Counting the vibrational levels of ²⁷Al⁺–²⁰Ne

Let ρ = r/(3.2 Å) > 0 be the scaled separation in ²⁷Al⁺–²⁰Ne, and u = 1/ρ. Without rotation, in cm⁻¹,

H = −B d²/dρ² + V, B = 0.1434, V = −123u⁴ − 611u⁶ + 533u⁸.

B belongs to the reduced mass 11.48 daltons. V was fitted to counterpoise-corrected CCSD(T) energies in a diffuse triple-zeta basis from 2.8 to 6.4 Å (rms error 2% of the depth), so its coefficients are not the true long-range constants. The rounded numbers define H, whose continuum starts at 0.

Bound the number N of negative eigenvalues, and the scattering length of this model. All claims are about this model, not about experiment.

Bounds on the scattering length, and figures marked "at least" or "at most", are rounded outwards (lower ones down, upper ones up).

The substitution ψ(ρ) = ρφ(u) turns ⟨H⟩/B into ∫(φ′² + qφ²)du, where bound states have φ(0) = 0, and

q = V/(Bu⁴) ≈ −857.7 − 4261u² + 3717u⁴.

The long tail is now a finite well, since q ≥ 0 beyond u ≈ 1.14936. Bargmann's bound is the integral of u|q| over that well, about 566.55 + 1858.91 − 1428.12 = 997.34, so N ≤ 997.

The curve Au⁶ − Cu⁴ is solvable at zero energy, by u·exp(−√(A/B)u²/2) times Laguerre polynomials, and gains a level each time C/√(AB) passes 3, 7, 11, …. It lies under V for A = 300 and C = 512.3, as 389.3 − 911u² + 533u⁴ ≥ 0. Then C/√(AB) = 78.11, so N ≤ 19.

By Sturm's oscillation theorem, N is the number of nodes of the solution of φ″ = qφ that decays into the repulsive wall; it need not vanish at u = 0. Enclose q between staircases and integrate from a point beyond which q ≥ 0. The higher staircase, started with φ = 0, raises H and can only lose nodes. The lower one, started with φ′ = 0, can only gain them. On 4 steps of 0.29, with the phase 0.29√(−q) of each step in units of π:

u | q at most | phase | nodes so far | q at least | phase | nodes so far
1.16 to 0.87 | 140 | – | 0 | −1960 | 4.09 | 4
0.87 to 0.58 | −1870 | 3.99 | 4 | −2080 | 4.21 | 8
0.58 to 0.29 | −1180 | 3.17 | 7 | −1880 | 4.00 | 12
0.29 to 0 | −850 | 2.69 | 10 | −1190 | 3.18 | 16

These staircases give 10 ≤ N ≤ 16. Once the two counts agree, no level crosses zero between the staircases, and the scattering length −3.2φ′(0)/φ(0) Å lies between theirs. Starting from u = 1.4:

steps | N | scattering length (Å) | time
16 | 12 to 14 | no bound | 20 ms
64 | 13 to 14 | no bound | 50 ms
256 | 13 | [−312, −127] | 10 ms
1024 | 13 | [−210, −169] | 50 ms
4096 | 13 | [−192.7, −182.6] | 200 ms
16384 | 13 | [−188.8, −186.3] | 800 ms

So ²⁷Al⁺–²⁰Ne has exactly 13 vibrational levels in this model. Bargmann's integral is 76.7 times that, and the solvable curve has 6 too many. The semiclassical count, the integer part of ∫√(−q)du/π + 1/4 = 13.854, is right. Gribakin and Flambaum's estimate of the length is −93.7191 tan 13.3535029π = −189.049 Å, which is too low by at least 0.24 Å. Some other isotopes, with 16384 steps:

pair | B | semiclassical | N | scattering length (Å)
²⁷Al⁺–²¹Ne | 0.1394 | 14.05 | 14 | [633, 658]
²⁷Al⁺–²²Ne | 0.1358 | 14.23 | 14 | [109.7, 111.0]

Gaps and ratios use the printed bounds unless stated. Intermediate decimals and uncertified values are each rounded from full precision.